The order of the low levels of BeH₃⁵⁺ (centred triangle, R = 1.25 bohr)

Two electrons move in the continuum around fixed nuclei: Be, H(2) and H(3) form an equilateral triangle, at a distance R from H(1) at its centre, where R = 1.25. In atomic units Ĥ = h₁ + h₂ + 1/r₁₂, with h = −∇²/2 − 1/r_H(1) − 4/r_Be − 1/r_H(2) − 1/r_H(3). Energies omit the nuclear repulsion, 2·1/1.25 + 4/1.25 + 1/2.165 + 2·4/2.165 ≈ 8.957. The point group is C2v, with H(1) at (0, 0, −0.54), Be at (0, 0, 0.71), H(2) at (0, 1.08, −1.16) and H(3) at (0, −1.08, −1.16). Levels are numbered 1¹A₁, 2¹A₁, … in each sector. How much of their order can be proved?

Bounds are rounded outwards (lower ones down, upper ones up). Gaps come from the printed numbers.

The states of h below −1.13 are counted by the eigenvalues above 1 of its Birman–Schwinger kernel. Expanding that in 2024 Sturmians, with a bound on the rest, shows that eigenvalue number 30 is at most 0.985, so there are only 29: 12×a₁ + 7×b₂ + 7×b₁ + 3×a₂. Gaussian orbitals |i⟩ approximate those, and 4×a₁ + 2×b₂ + 2×b₁ more allow for correlation. Bounds on their residuals prove h ≥ Σ eᵢ|i⟩⟨i| − 1.13(1 − P), where P projects on all 37. These are the main ones used below, with their radius about the centre of charge, their mean inverse distance from each kind of centre (which shows where they sit) and their e:

orbital | √⟨r²⟩ | ⟨1/r_H(1)⟩ | ⟨1/r_Be⟩ | ⟨1/r_H(2)⟩ | e
1a₁ | 0.820 | 0.81 | 3.99 | 0.47 | −9.736
2a₁ | 1.04 | 1.58 | 0.95 | 0.76 | −4.691
1b₂ | 1.36 | 0.78 | 0.95 | 0.61 | −3.715
1b₁ | 1.33 | 0.75 | 1.04 | 0.48 | −3.591
3a₁ | 1.8 | 0.56 | 1.04 | 0.41 | −3.235
4a₁ | 1.7 | 0.82 | 0.80 | 0.79 | −2.979
2b₂ | 1.8 | 0.70 | 0.69 | 0.84 | −2.865
2b₁ | 1.9 | 0.68 | 0.63 | 0.55 | −2.426
5a₁ | 2.1 | 0.80 | 0.59 | 0.56 | −2.387

Without repulsion a configuration has its bare energy, the sum of its e. A state with an electron outside P is only known to lie above −9.736 − 1.13 = −10.866, a ceiling on every bound from these orbitals. Bazley's projection restores part of the repulsion: by Cauchy–Schwarz, 1/r₁₂ is at least the operator that is (Q r₁₂ Q)⁻¹ on a set Q of configurations and 0 elsewhere, so that replacement lowers every level. Here Q holds all 1369 products, and the true Ĥ in the same space gives upper bounds (48 s). Each gap is relative to the level's distance below the one-electron ion at −9.734.

level | leading configuration (uncertified) | its bare energy | lower | upper | gap
1¹A₁ | (1a₁)² 98% | −9.736 − 9.736 = −19.472 | −17.351 | −17.120 | 3.1%
1³A₁ | 1a₁ 2a₁ 98% | −9.736 − 4.691 = −14.427 | −13.662 | −13.645 | 0.43%
2¹A₁ | 1a₁ 2a₁ 95% | −9.736 − 4.691 = −14.427 | −13.585 | −13.543 | 1.1%
1³B₂ | 1a₁ 1b₂ 91% | −9.736 − 3.715 = −13.451 | −12.685 | −12.667 | 0.61%
1¹B₂ | 1a₁ 1b₂ 86% | −9.736 − 3.715 = −13.451 | −12.649 | −12.619 | 1.0%
1³B₁ | 1a₁ 1b₁ 95% | −9.736 − 3.591 = −13.327 | −12.472 | −12.450 | 0.81%
1¹B₁ | 1a₁ 1b₁ 91% | −9.736 − 3.591 = −13.327 | −12.410 | −12.369 | 1.6%
2³A₁ | 1a₁ 3a₁ 95% | −9.736 − 3.235 = −12.971 | −12.186 | −12.160 | 1.1%
3¹A₁ | 1a₁ 3a₁ 81% | −9.736 − 3.235 = −12.971 | −12.119 | −12.067 | 2.2%
3³A₁ | 1a₁ 4a₁ 95% | −9.736 − 2.979 = −12.715 | −12.102 | −12.076 | 1.1%
4¹A₁ | 1a₁ 4a₁ 82% | −9.736 − 2.979 = −12.715 | −12.027 | −11.955 | 3.2%
2³B₂ | 1a₁ 2b₂ 90% | −9.736 − 2.865 = −12.601 | −11.968 | −11.937 | 1.4%
2¹B₂ | 1a₁ 2b₂ 83% | −9.736 − 2.865 = −12.601 | −11.925 | −11.871 | 2.5%
2³B₁ | 1a₁ 2b₁ 93% | −9.736 − 2.426 = −12.162 | −11.598 | −11.577 | 1.1%
4³A₁ | 1a₁ 5a₁ 93% | −9.736 − 2.387 = −12.123 | −11.581 | −11.561 | 1.1%
2¹B₁ | 1a₁ 2b₁ 88% | −9.736 − 2.426 = −12.162 | −11.575 | −11.543 | 1.8%
5¹A₁ | 1a₁ 5a₁ 90% | −9.736 − 2.387 = −12.123 | −11.570 | −11.540 | 1.7%

The same calculation puts every other level at −11.419 or above, so exactly 9·1 + 8·3 = 33 states lie lower, counting each level's spin and spatial degeneracy. The proved order is 1¹A₁ < 1³A₁ < 2¹A₁ < 1³B₂ < 1¹B₂ < 1³B₁ < 1¹B₁ < 2³A₁ < {3¹A₁, 3³A₁} < {4¹A₁, 2³B₂} < 2¹B₂ < {2³B₁, 4³A₁, 2¹B₁, 5¹A₁}, with chains of overlapping enclosures in braces. Within braces, 2³B₁ lies below 2¹B₁ and 5¹A₁.

Separate Temple–Lehmann bounds with correlated Gaussians narrow 1¹A₁ to [−17.1347831, −17.1347595], 1³A₁ to [−13.647506, −13.647373], 2¹A₁ to [−13.54875, −13.54839] and 1³B₂ to [−12.669790, −12.669354].

Where one configuration makes up at least half of both a triplet and a singlet of the same symmetry, the best of these enclosures test Hund's rule. The means are those of the pure configuration in each spin:

configuration | levels | ⟨r₁₂⟩ | ⟨1/r₁₂⟩ | singlet − triplet | lower level
1a₁ 2a₁ | 1³A₁, 2¹A₁ | 1.43, 1.38 | 0.815, 0.954 | [0.098623, 0.099116] | triplet
1a₁ 1b₂ | 1³B₂, 1¹B₂ | 1.41, 1.35 | 0.864, 0.984 | [0.020354, 0.050790] | triplet
1a₁ 1b₁ | 1³B₁, 1¹B₁ | 1.28, 1.21 | 0.936, 1.08 | [0.040, 0.103] | triplet
1a₁ 3a₁ | 2³A₁, 3¹A₁ | 1.42, 1.38 | 0.855, 1.02 | [0.041, 0.119] | triplet
1a₁ 4a₁ | 3³A₁, 4¹A₁ | 1.97, 1.94 | 0.653, 0.773 | [0.049, 0.147] | triplet
1a₁ 2b₂ | 2³B₂, 2¹B₂ | 1.96, 1.93 | 0.640, 0.702 | [0.012, 0.097] | triplet
1a₁ 2b₁ | 2³B₁, 2¹B₁ | 2.04, 2.02 | 0.600, 0.638 | [0.002, 0.055] | triplet
1a₁ 5a₁ | 4³A₁, 5¹A₁ | 2.07, 2.06 | 0.575, 0.594 | [−0.009, 0.041] | undecided